Beyond T2 with three-electron density matrices: GeS₂, (8e, 8o)

The model geometry is linear, with these bond lengths in Å: each Ge–S 2.00. H is the Coulomb Hamiltonian of 8 electrons in the 8 natural orbitals of a ¹Ag CASSCF/def2-SVP solution, with 28 inner orbitals (9 ag, 1 b₁g, 2 b₂g, 2 b₃g, 6 b₁u, 4 b₂u, 4 b₃u) kept full. This finite model is defined by its integrals in double precision, and its lower bounds say nothing about the continuum.

Orbitals (D2h labels; main atomic weights; outer means beyond the valence shells):
1 (ag): σ(Ge–S); S 3p 43%, Ge 4s 34%
2 (b₂g), 3 (b₃g): nonbonding π; S 3p 98%
4 (b₁u): σ(Ge–S); S 3p 73%, Ge 4p 19%
5 (ag): σ*(Ge–S); S 3p 51%, Ge 4s 40%
6 (b₂u), 7 (b₃u): π*(Ge–S); Ge 4p 63%, S 3p 31%
8 (b₁u): partly outer σ

The determinant Φ with occupations |22220000⟩ lies at −2869.9472 hartree. E is H's lowest singlet eigenvalue, in millihartree (mEh) from there, and −E will be called the correlation energy. How much of the gap that the two-electron conditions leave do the four three-electron conditions close, and which of them matter?

Energy bounds are rounded outwards (lower ones down, upper ones up). The gaps and percentages that follow come from the printed numbers, except the last sentence's shares, which are rounded to add up to 100%.

⟨H⟩ is linear in the one- and two-electron density matrices (the moments), so its minimum under conditions that every state obeys is a lower bound, here certified in interval arithmetic. The minimizing moments are called the optimum. With annihilators a, occupations n = a†a and their total N, ⟨B†B⟩ ≥ 0 for any linear combination B of monomials aa (D), a†a† (Q) or a†a (G). For aaa (T1) or a†aa (T2), the three-electron terms cancel in ⟨B†B + BB†⟩ ≥ 0. The moments are spin-invariant, and obey the sum rules ⟨X(N − 8)⟩ = ⟨XS_z⟩ = 0 for X = 1 or a†a.

Full CI (264 ¹Ag functions) gives a state Ψ with the leading weights |22220000⟩ 0.943, |22111100⟩ 0.0093, |21211010⟩ 0.0093, |21120110⟩ 0.0084, |22202000⟩ 0.0054, |12211001⟩ 0.0054. Ψ proves E ≤ −61.2488 and is numerically exact, so a lower bound's gap to that is its own slack. With two-electron moments alone:
conditions | E ≥ | gap | gap over −E | seconds
DQG | −69.95 | 8.7012 | 14% | 0.2
DQG+T1 | −64.65 | 3.4012 | 5.6% | 0.5
DQG+T1+T2 | −61.543 | 0.2942 | 0.48% | 1.8

T1 and T2 each ask only that a sum of two squares be positive. With three-electron moments as further unknowns, each square can be held positive alone: ⟨B†B⟩ ≥ 0 for B of type aaa (D3) and a†a†a† (Q3), which add up to T1, and a†aa (E3) and a†a†a (F3), which add up to T2. The sum rules, now also with X = a†a†aa, tie the 56 electron triples to the 28 pairs. The unknowns grow from 202 to 2,326, and the new conditions are matrices of these sizes, by spatial symmetry.
operators | ag | b₁g | b₂g | b₃g | au | b₁u | b₂u | b₃u
D3, Q3, spin 1/2 | 26 | 16 | 21 | 21 | 16 | 26 | 21 | 21
D3, Q3, spin 3/2 | 6 | 8 | 7 | 7 | 8 | 6 | 7 | 7
E3, F3, spin 1/2 | 80 | 48 | 64 | 64 | 48 | 80 | 64 | 64
E3, F3, spin 3/2 | 32 | 24 | 28 | 28 | 24 | 32 | 28 | 28

Each line below adds some of them to DQG+T1+T2. An eigenvalue is the least value of a condition's mean square over B with coefficients of norm 1, and the last column has those below −10⁻⁵ of the conditions left out, at the optimum found. That optimum is uncertified. Its three-electron moments do not enter ⟨H⟩ and need not be unique, so one violated inequality can sometimes be mended at no cost, even where the whole condition cannot.
added | E ≥ | gap over −E | share of the DQG+T1+T2 gap closed | seconds | eigenvalues
D3 and Q3 | −61.543 | 0.48% | 0% | 16 | E3 −0.0056, F3 −0.0059
E3 | −61.3488 | 0.16% | 66% | 21 | D3 −0.00001, Q3 −0.00078, F3 −0.0013
F3 | −61.3262 | 0.13% | 74% | 22 | D3 −0.00056, E3 −0.00098
E3 and F3 | −61.2787 | 0.049% | 90% | 27 | –
all four | −61.2783 | 0.048% | 90% | 28 | –

With D3 and Q3, the optimum violates F3, for example on orbitals 2, 3 [nonbonding π] and 6, 7 [π*(Ge–S)]. Take B₁ = a†₃↑a†₇↑a₂↓, B₂ = a†₂↑a†₆↑a₂↓ and B₃ = a†₂↑a†₇↑a₃↓.
rounded mean of | Ψ | optimum
B₁†B₁ = n₂↓(1−n₃↑)(1−n₇↑) = n₂↓ − n₂↓n₃↑ − n₂↓n₇↑ + n₂↓n₃↑n₇↑ | 0.00998 | 0.01008
B₂†B₂ = (1−n₂↑)n₂↓(1−n₆↑) | 0.00764 | 0.00741
B₃†B₃ = (1−n₂↑)n₃↓(1−n₇↑) | 0.00035 | 0.00021
B₁†B₂ = n₂↓a†₂↑a†₆↑a₇↑a₃↑ | −0.00849 | −0.00856
B₁†B₃ = −(1−n₇↑)a†₂↑a†₂↓a₃↓a₃↑ | −0.00072 | −0.00080
B₂†B₃ = −(1−n₂↑)a†₂↓a†₇↑a₆↑a₃↓ | 0.00033 | 0.00038
For B = B₁ + B₂ + B₃, the last column gives ⟨B†B⟩ = 0.01008 + 0.00741 + 0.00021 − 2×0.00856 − 2×0.00080 + 2×0.00038 = −0.00026, against 0.00021 in Ψ. T2 lets this pass, because the optimum's ⟨BB†⟩ is about 0.00074, which makes up for it. Imposing this 3×3 block alone gains next to nothing.

With E3, the optimum violates F3, for example on orbitals 1 [σ(Ge–S)], 3 [nonbonding π] and 4 [σ(Ge–S)]. Take B₁ = a†₁↑a†₄↑a₃↓ and B₂ = a†₁↑a†₃↑a₄↓.
rounded mean of | Ψ | optimum
B₁†B₁ = (1−n₁↑)n₃↓(1−n₄↑) = n₃↓ − n₁↑n₃↓ − n₃↓n₄↑ + n₁↑n₃↓n₄↑ | 0.00059 | 0.00058
B₂†B₂ = (1−n₁↑)(1−n₃↑)n₄↓ | 0.00026 | 0.00023
B₁†B₂ = −(1−n₁↑)a†₃↑a†₃↓a₄↓a₄↑ | −0.00001 | −0.00054
In the last column the cross term's size exceeds the Cauchy–Schwarz limit √(0.00058×0.00023) = 0.00037. For B = B₁ + B₂, ⟨B†B⟩ = 0.00058 + 0.00023 − 2×0.00054 = −0.00027, against 0.00083 in Ψ. T2 lets this pass, because the optimum's ⟨BB†⟩ is about 0.023, which makes up for it. Imposing this 2×2 block alone gains next to nothing.

With F3, the optimum violates E3, for example on orbitals 1 [σ(Ge–S)], 2 [nonbonding π], 4 [σ(Ge–S)], 5 [σ*(Ge–S)], 7 [π*(Ge–S)] and 8 [partly outer σ]. Take B₁ = a†₈↓a₄↑a₂↑, B₂ = a†₇↓a₄↑a₁↑, B₃ = a†₈↓a₇↑a₅↑ and B₄ = a†₇↓a₈↑a₅↑.
rounded mean of | Ψ | optimum
B₁†B₁ = n₂↑n₄↑(1−n₈↓) = n₂↑n₄↑ − n₂↑n₄↑n₈↓ | 0.96419 | 0.96406
B₂†B₂ = n₁↑n₄↑(1−n₇↓) | 0.95993 | 0.95978
B₃†B₃ = n₅↑n₇↑(1−n₈↓) | 0.00280 | 0.00278
B₄†B₄ = n₅↑(1−n₇↓)n₈↑ | 0.00054 | 0.00051
B₁†B₂ = −n₄↑a†₂↑a†₇↓a₈↓a₁↑ | 0.00035 | 0.00036
B₁†B₃ = (1−n₈↓)a†₂↑a†₄↑a₇↑a₅↑ | 0.04779 | 0.04780
B₁†B₄ = a†₂↑a†₄↑a₈↓a†₇↓a₈↑a₅↑ = −a†₂↑a†₄↑a†₇↓a₈↓a₈↑a₅↑ | −0.00004 | −0.00025
B₂†B₃ = a†₁↑a†₄↑a₇↓a†₈↓a₇↑a₅↑ = −a†₁↑a†₄↑a†₈↓a₇↓a₇↑a₅↑ | 0.00004 | 0.00006
B₂†B₄ = (1−n₇↓)a†₁↑a†₄↑a₈↑a₅↑ | −0.02135 | −0.02143
B₃†B₄ = −n₅↑a†₇↑a†₇↓a₈↓a₈↑ | −0.00005 | −0.00046
For B = B₁ − B₂ − 19B₃ − 29B₄, the last column gives ⟨B†B⟩ = 0.96406 + 0.95978 + 361×0.00278 + 841×0.00051 − 2×0.00036 − 38×0.04780 + 58×0.00025 + 38×0.00006 − 58×0.02143 − 1102×0.00046 = −0.19387, against 0.28278 in Ψ. T2 lets this pass, because the optimum's ⟨BB†⟩ is about 10, which makes up for it. Imposing this 4×4 block alone gives E ≥ −61.3259, closing 0.4% of the gap of that rung.

The optima can be compared with Ψ. In this selection, n with no arrow counts both spins, and S is an orbital's spin.
rounded mean of | Ψ | all four | DQG+T1+T2 | DQG
n₁ | 1.982 | 1.982 | 1.981 | 1.977
n₂, n₃ | 1.970 | 1.970 | 1.969 | 1.963
n₄ | 1.960 | 1.960 | 1.959 | 1.955
n₅ | 0.043 | 0.043 | 0.044 | 0.051
n₆, n₇ | 0.033 | 0.033 | 0.033 | 0.038
n₈ | 0.010 | 0.010 | 0.011 | 0.016
a†₅↑a†₅↓a₄↓a₄↑ | −0.075 | −0.075 | −0.075 | −0.079
a†₇↑a†₇↓a₂↓a₂↑ | −0.069 | −0.069 | −0.070 | −0.073
a†₅↑a†₅↓a₁↓a₁↑ | −0.049 | −0.049 | −0.049 | −0.037
S₂·S₇ | −0.014 | −0.014 | −0.014 | −0.014
S₄·S₅ | −0.013 | −0.013 | −0.013 | −0.015

So −61.2783 ≤ E ≤ −61.2488. The three-electron conditions divide the gap by about 0.2942/0.0295 = 10, for 16 times the run time. What is left is the sum of the certificate's squares in Ψ. In the one found, before rounding, F3 holds 59%, E3 holds 38% and the others 3%.